⁴³Ca in the s1/2–d3/2–f7/2 shell model with pairing and quadrupole forces

⁴³Ca is modelled as six protons and nine neutrons outside an inert ²⁸Si core, in the finite basis of the orbits 1s1/2, 0d3/2 and 0f7/2 at ε = 0, 1.3 and 3.6 MeV. They interact only through isovector pairing of time-reversed states, with G = 0.4 MeV (so that a J = 0 pair in one orbit gains (j + ½)G), and the force −0.25 MeV·(r₁r₂/b²)² P₂(cos θ₁₂) between distinct nucleons, for oscillator orbitals of length b. Bound the ground-state energy E, the lowest of 472,669 levels.

Bounds are rounded outwards (lower ones down, upper ones up). Gaps come from the printed numbers.

Some diagonal elements of the interaction V, in MeV:
d3/2–d3/2, J = 0…3: −1.41, −0.12, 0.37, −0.12
d3/2–f7/2, J = 2…5: −0.56, 0.19, 0.49, −0.26 (T = 0) and −0.56, 0.19, 0.49, −0.26 (T = 1)
f7/2–f7/2, J = 0…7: −2.81, −0.98, −0.56, −0.06, 0.40, 0.63, 0.40, −0.56
Between J = 0 pairs in s1/2, d3/2, f7/2, V ≈ [−0.40, −1.27, −0.80; −1.27, −1.41, −1.13; −0.80, −1.13, −2.81].

Average over all determinants of protons (s1/2)² (d3/2)⁴, neutrons (s1/2)² (d3/2)⁴ (f7/2)³. Pair counts times means of the unrounded V, isospin 0 then 1, are 3·0 + 3·(−0.4000) for s1/2–s1/2, 8·(−0.2500) + 24·0.2500 for s1/2–d3/2, 10·(−0.1225) + 18·0.0708 for d3/2–d3/2 and 3·0.1151 for f7/2–f7/2, with a mean of 0 for the other 36 pairs. With Σε = 21.2, this centroid gives E ≤ 24.40.

H is the sum over 105 pairs of V + (ε₁ + ε₂)/14, whose lowest eigenvalues, with their (J, T), are at least −3.609 (0⁺, 1), −0.949 (1⁺, 0), −0.835 (0⁺, 1), −0.462 (1⁺, 0) and −0.213 (2⁻, 0). So E ≥ 105·(−3.609) ≥ −378.95. By Sasaki's bound one pair state holds at most (15 − 1)/2 = 7 pairs, so filling the multiplets gives E ≥ 21·(−3.609) + 21·(−0.949) + 21·(−0.835) + 21·(−0.462) + 21·(−0.213) ≥ −127.43.

Minimizing ⟨H⟩ over two-body density matrices that obey necessary conditions gives a lower bound. Coupled to good angular momentum, the matrix has 47 entries, with ⟨T²⟩ ≥ 15/4. D, Q and G require ⟨O†O⟩ ≥ 0 for O = aa, a†a† and a†a, and T1 and T2 require ⟨O†O + OO†⟩ ≥ 0 for a†a†a† and a†a†a, in blocks labelled by the rank, parity and isospin of O. Where a row's optimum clearly violates a block not yet imposed, one is named. The last row gives up isospin averaging, to fix exactly Z = 6 valence protons.
conditions | blocks, largest size | E ≥ | gap | violated eigenvalue | time
D | 18, 4 | −378.92 | 3885% | G(1⁺, 0): −7.9 | 20 ms
DQ | 36, 4 | −272.91 | 2838% | G(1⁺, 0): −5.5 | 30 ms
DG | 42, 5 | −5.23 | 193% | Q(1⁺, 0): −0.085 | 40 ms
DQG | 60, 5 | −2.95 | 170% | T2(3/2⁻, 1/2): −0.30 | 40 ms
+T1 | 93, 13 | 4.12 | 100% | T2(5/2⁻, 1/2): −0.11 | 0.1 s
+T2 | 132, 38 | 9.28 | 49% | – | 0.3 s
+sharp Z | 144, 76 | 10.81 | 34% | – | 3 s
From above, Hartree–Fock (0.1 s) gives 17.63 and diagonalization in the better parity sector (236,360 states, 31 s) gives 14.28. So 10.81 ≤ E ≤ 14.28 MeV, with the lower bound from the +sharp Z row, whose own certificate isn't printed. Gaps to that upper bound are shares of 10.12 MeV, the trial state's gain below the centroid.

In the trial state, the DQG certificate's squares make up its gap of 17.23 MeV (G 66%, Q 31%, D 3%). Of its 24 G blocks, these matter most. Listed, from unrounded values, are the lowest eigenvalue at the DQ optimum, the MeV lost if the block is dropped, its squares' value in the trial state, and the main transitions in its leading square (where that is well determined).
block | eigenvalue | loss | value | transitions
(1⁺, 0) | −5.50 | 7.5 | 1.27 | 78% f7/2→f7/2, 13% d3/2→s1/2, 8% s1/2→d3/2
(3⁺, 0) | −5.50 | 4.3 | 1.38 | 91% f7/2→f7/2, 9% d3/2→d3/2
(0⁺, 0) | 4.97 | 2.5 | 2.38 | –
(3⁻, 0) | −5.14 | 1.2 | 0.92 | 68% f7/2→s1/2, 18% f7/2→d3/2, 13% s1/2→f7/2
(1⁺, 1) | −1.50 | 0.90 | 1.69 | 100% f7/2→f7/2
(4⁻, 0) | −5.14 | 0.88 | 1.41 | 68% f7/2→s1/2, 27% s1/2→f7/2, 4% f7/2→d3/2
(5⁻, 0) | −5.14 | 0.63 | 0.65 | 58% f7/2→d3/2, 42% d3/2→f7/2
(0⁺, 1) | 1.88 | 0.57 | 0.48 | 67% f7/2→f7/2, 26% d3/2→d3/2, 7% s1/2→s1/2

The orbits' occupations (uncertified), and the number of pairs in the fullest J = 0 isotriplet, with I the total spin:
optimum | s1/2 | d3/2 | f7/2 | pairs | ⟨I²⟩
DQ | 2.50 | 4.50 | 8.00 | 78.19 | −1542.8
DQG | 2.66 | 4.34 | 8.00 | 4.74 | 0.0
+T1 | 3.10 | 4.86 | 7.04 | 4.19 | 0.0
+T2 | 3.27 | 4.99 | 6.74 | 3.33 | 2.0
Hartree–Fock | 3.39 | 5.61 | 6.00 | 2.21 | 26.0
diagonalization | 3.41 | 5.46 | 6.13 | 2.63 | 3.8

With ⟨H⟩ ≤ 14.28 added, the last rung proves that the lowest state has, on average, 1.55 to 4.00 nucleons in s1/2, 3.05 to 7.08 in d3/2 and 4.51 to 8.78 in f7/2. So d3/2 holds at least 0.92 fewer than the 8 of simple filling.